Smearing bounds for a quantum plasma of three species

Point charges Z fill space on a rigid background of charge density −3/(4πr_s³), with Coulomb forces, in Hartree units. We bound the ground-state energy per particle, ε, at r_s = 0.03, 0.4, 1 and 4.

Species | Fixed share | Z | Mass | Statistics
A | 0.1 | 1 | 1 | Fermi, two flavours
B | 0.1 | 4 | 2 | Fermi, four flavours
C | 0.8 | 5 | 4 | Fermi, four flavours

Bounds are rounded outwards (lower ones down, upper ones up), and each species' trial energy is rounded up. Gaps come from the printed numbers.

Following Lieb and Narnhofer, smear each charge over a radius R, with a share Q(y) of it within yR. By Newton's theorem that lowers the repulsion, and with the self-energies Z²α/R added the electrostatic energy is positive. Here α = (1 + ∫₀¹Q²/y² dy)/2. The background costs ZβR²/(2r_s³) more, with β = ∫₀¹y² dQ. The best R = r_s∛(Zα/β) bounds the potential energy by −cZ^(5/3)/r_s, where c = (3/2)∛(α²β).

(a) The density ∝ (1 + 2y³) has Q = (1/2)y³ + (1/2)y⁶, so Q²/y² = (1/4)y⁴ + (1/2)y⁷ + (1/4)y¹⁰. Then 2α = 1 + 1/20 + 1/16 + 1/44 = 999/880, and β = 3/10 + 3/8 = 27/40. So ∛(α/β) = 0.9439 and c ≤ 0.9021.

(b) The density ∝ (1 + 4y)(1 − y³)/y has Q = (15/29)y² + (40/29)y³ − (6/29)y⁵ − (20/29)y⁶, so Q²/y² = (225/841)y² + (1200/841)y³ + (1600/841)y⁴ − (180/841)y⁵ − (1080/841)y⁶ − (1600/841)y⁷ + (36/841)y⁸ + (240/841)y⁹ + (400/841)y¹⁰. Then 2α = 1 + 75/841 + 300/841 + 320/841 − 30/841 − 1080/5887 − 200/841 + 4/841 + 24/841 + 400/9251 = 93638/64757, and β = 15/58 + 24/29 − 30/203 − 15/29 = 171/406. So ∛(α/β) = 1.197 and c ≤ 0.9058.

(c) The density ∝ (1 + 5y)(1 − y²)/y has Q = (6/11)y² + (20/11)y³ − (3/11)y⁴ − (12/11)y⁵, so Q²/y² = (36/121)y² + (240/121)y³ + (364/121)y⁴ − (24/11)y⁵ − (471/121)y⁶ + (72/121)y⁷ + (144/121)y⁸. Then 2α = 1 + 12/121 + 60/121 + 364/605 − 4/11 − 471/847 + 9/121 + 16/121 = 6283/4235, and β = 3/11 + 12/11 − 2/11 − 60/77 = 31/77. So ∛(α/β) = 1.226 and c ≤ 0.9077.

The uniform ball has α = β = 3/5 and c = 9/10, the best of these. Here ⟨Z^(5/3)⟩ = 0.1 + 0.1 × 10.079 + 0.8 × 14.620 = 12.804, which one radius for all would raise to ∛(⟨Z²⟩²⟨Z⟩) = ∛(21.7² × 4.5) = 12.844. Ideal Fermi seas bound the kinetic energy by (0.1 × 0.087338 + 0.1 × 0.027510 + 0.8 × 0.055019)/r_s² = 0.055500/r_s². From above, fermions take the best of a Fermi sea, a polarized one and a polarized determinant of Gaussians on a bcc lattice. The species are either mixed but independent, or apart in neutral domains, and the table has each one's energy per particle.

r_s | 0.03 | 0.4 | 1 | 4
ε ≥, uniform balls of one radius | −323.7 | −28.56 | −11.51 | −2.887
ε ≥, (a) | −323.4 | −28.53 | −11.50 | −2.885
ε ≥, (b) | −325.0 | −28.65 | −11.55 | −2.896
ε ≥, (c) | −325.8 | −28.71 | −11.57 | −2.903
ε ≥, uniform balls with R ∝ ∛Z | −322.5 | −28.47 | −11.47 | −2.878
A mixed | 92.8 (sea) | 0.23 (sea) | −0.04 (sea) | −0.035 (crystal)
B mixed | −23.9 (sea) | −7.57 (crystal) | −3.39 (crystal) | −0.928 (crystal)
C mixed | −116.4 (polarized) | −25.22 (crystal) | −11.01 (crystal) | −2.950 (crystal)
ε ≤, mixed | −86.2 | −20.91 | −9.15 | −2.456
A apart | 1212.5 (sea) | 5.77 (sea) | 0.65 (sea) | −0.045 (sea)
B apart | 31.3 (sea) | −14.20 (crystal) | −6.90 (crystal) | −1.992 (crystal)
C apart | −114.6 (polarized) | −26.11 (crystal) | −11.41 (crystal) | −3.064 (crystal)
ε ≤, apart | 32.7 | −21.73 | −9.75 | −2.654
best gap/(0.9⟨Z^(5/3)⟩/r_s) | 62% | 23% | 15% | 7.8%